Is there a complete gap above band 1 of an oblique lattice with plane group p2?

An atom in the infinite continuum has H = −∇² + V with

V = −2.5 cos y + cos(x + y).

The coordinates are the phases bᵢ·r of the cell's reciprocal basis, so ∇² = ∂x² + 0.5∂x∂y + 1.25∂y², with energies in units of ħ²b₁²/2m. Reciprocal vectors G = (h, j) have integer entries, and |G|² = h² + 0.5hj + 1.25j². Bound Δ = min E₂(k) − max E₁(k), over the whole Brillouin zone of the primitive cell. Γ is the point k = 0.

Bounds are rounded outwards (lower ones down, upper ones up), and squared distances are rounded up. Percentages and bounds on Δ come from the printed numbers, unless marked “before rounding” or “by slope”.

Term by term, V ≥ v = −(2.5×1 + 1×1) = −3.5. Treated as separate oscillators (uncertified), the wells give Δ ≈ 1.1.

well at (in units of π) | per primitive cell | V | curvatures κ | quanta √(2κ) | lowest level
(1, 0) | 1 | −3.50 | 0.558, 5.32 | 1.06, 3.26 | −1.34

Symmetry and time reversal leave 1/2 of the zone, a polygon with corners (5/38, −10/19), (−5/38, 10/19), (23/38, −8/19), (15/38, 8/19) and (15/38, −11/19), where |k|² ≤ 35/76. Plane waves up to a cutoff give upper bounds. On the rest H(k) ≥ d(G) = (|G| − |k|max)² − 3.5. If every d exceeds −0.5, subtracting Σ V|G⟩⟨G|V/(d + 0.5) over them (Schur) gives a lower matrix, whose levels below −0.5 are lower bounds at every k. Where a coarse search puts the edges, the two matrices give:

G² up to | waves | least d | E₁ at (1/2, −1/2) | E₂ at (1/2, 0)
4 | 11 | (√4.25 − 0.679)² − 3.5 ≈ −1.6 | ≤ −1.271, no lower bound | ≤ −0.808, no lower bound
7 | 23 | (√8.75 − 0.679)² − 3.5 ≈ 1.7 | [−1.563, −1.519] | [−0.954, −0.933]
17 | 51 | (√18.25 − 0.679)² − 3.5 ≈ 9.4 | [−1.53584, −1.53533] | [−0.94107, −0.94092]
34.25 | 97 | (√34.75 − 0.679)² − 3.5 ≈ 23.7 | [−1.535632, −1.535630] | [−0.941002, −0.941001]

With 97 waves, the symmetry points and corners show that Δ ≤ −0.941 + 1.536 = 0.595:

k | levels for V = 0 | E₁ | E₂
Γ | 0, 1 (×2) | [−1.595, −1.594] | [−0.578, −0.577]
(1/2, 0) | 1/4 (×2) | [−1.540, −1.539] | [−0.942, −0.941]
(0, 1/2) | 5/16 (×2) | [−1.591, −1.590] | [−0.579, −0.578]
(1/2, −1/2) | 7/16 (×2) | [−1.536, −1.535] | [−0.937, −0.936]
(5/38, −10/19) | 0.33 (×2) | [−1.583, −1.582] | [−0.680, −0.679]
(23/38, −8/19) | 0.46 (×3) | [−1.543, −1.542] | [−0.912, −0.911]

In between, use that H(k) − |k|² is affine in k. Cut the domain into six cells and freeze the lowest state of each centre. Its energy is at least E₁ and convex in k, so the corners prove E₁ ≤ −1.310:

corners | top Ritz value there
(0, 0), (−5/38, 10/19), (15/38, 8/19) | −1.452, −1.522, −1.438
(5/38, −10/19), (0, 0), (5/19, −1/19) | −1.442, −1.551, −1.521
(5/38, −10/19), (23/38, −8/19), (5/19, −1/19) | −1.476, −1.435, −1.473
(5/38, −10/19), (23/38, −8/19), (15/38, −11/19) | −1.515, −1.442, −1.536
(5/19, −1/19), (0, 0), (15/38, 8/19) | −1.531, −1.530, −1.373
(5/19, −1/19), (23/38, −8/19), (15/38, 8/19) | −1.529, −1.324, −1.310

For E₂, cut the domain afresh, and in each cell add to the lower matrix a large multiple of the projector on the centre's lowest state. That has rank one, so the least eigenvalue μ is still at most E₂. For any point c, μ − |k − c|² is concave in k, so its least value at the corners bounds the whole cell. With rounded entries this gives E₂ ≥ −1.148:

corners | μ there | c | squared distance to c | least difference
(0, 0), (−5/38, 10/19), (15/38, 8/19) | −0.579, −0.709, −0.960 | (0.36, 0.38) | 0.379, 0.233, 0.005 | −0.965
(5/38, −10/19), (0, 0), (15/38, 8/19) | −0.688, −0.593, −0.925 | (0.29, 0.03) | 0.457, 0.090, 0.223 | −1.148
(5/38, −10/19), (23/38, −8/19), (5/19, −1/19) | −0.698, −1.017, −0.836 | (0.57, −0.39) | 0.246, 0.002, 0.185 | −1.021
(5/38, −10/19), (23/38, −8/19), (15/38, −11/19) | −0.732, −0.976, −0.913 | (0.57, −0.45) | 0.217, 0.003, 0.063 | −0.979
(5/19, −1/19), (1/2, 0), (15/38, 8/19) | −0.831, −0.964, −0.914 | (0.46, 0.16) | 0.117, 0.031, 0.081 | −0.995
(5/19, −1/19), (23/38, −8/19), (1/2, 0) | −0.876, −0.962, −0.942 | (0.56, −0.23) | 0.102, 0.044, 0.063 | −1.006

Conversely, E₁ ≥ −1.5356311 at (1/2, −1/2) and E₂ ≤ −0.9410013 at (1/2, 0), so Δ ≤ 0.5946298. The slack is the distance to that, as a share of its size. Now bisect the worst cell repeatedly, each half keeping its parent's bound if that is better. Here the corner values and distances aren't rounded. For comparison, the last column uses only that √(E + 3.5) has slope at most 1 in k, with at least as many cells.

cells | max E₁ ≤ | min E₂ ≥ | Δ ≥ | slack | time | Δ ≥, by slope
3 + 3 | −1.038 | −1.178 | −0.140 | 124% | 29 ms | −3.661
6 + 6 | −1.310 | −1.147 | 0.163 | 73% | 74 ms | −2.298
24 + 24 | −1.494 | −0.958 | 0.536 | 9.9% | 0.3 s | −0.574
100 + 100 | −1.5322 | −0.9414 | 0.5908 | 0.64% | 1.5 s | 0.100
400 + 400 | −1.5356256 | −0.9410016 | 0.5946240 | 0.00098% | 5.5 s | 0.386

So 0.5946240 ≤ Δ ≤ 0.5946298, and the gap is complete. Before rounding, the cutoff's uncertainty in the two levels behind the upper bound makes up 11% of this interval. Discarding the cells whose bounds rule them out puts the maximum within 0.2 of (1/2, −1/2) and the minimum within 0.0072 of (1/2, 0), up to symmetry, so the gap is indirect. The oscillator estimate is about 1.8 times the gap.

The same proof at other depths gives:

V scaled by | max E₁ | min E₂ | Δ
0.25 | [0.126, 0.128] | [0.134, 0.135] | [0.006, 0.009]
0.5 | [−0.375, −0.373] | [−0.148, −0.147] | [0.225, 0.228]
0.75 | [−0.936, −0.935] | [−0.518, −0.517] | [0.417, 0.419]
1 | [−1.5356311, −1.5356256] | [−0.9410016, −0.9410013] | [0.5946240, 0.5946298]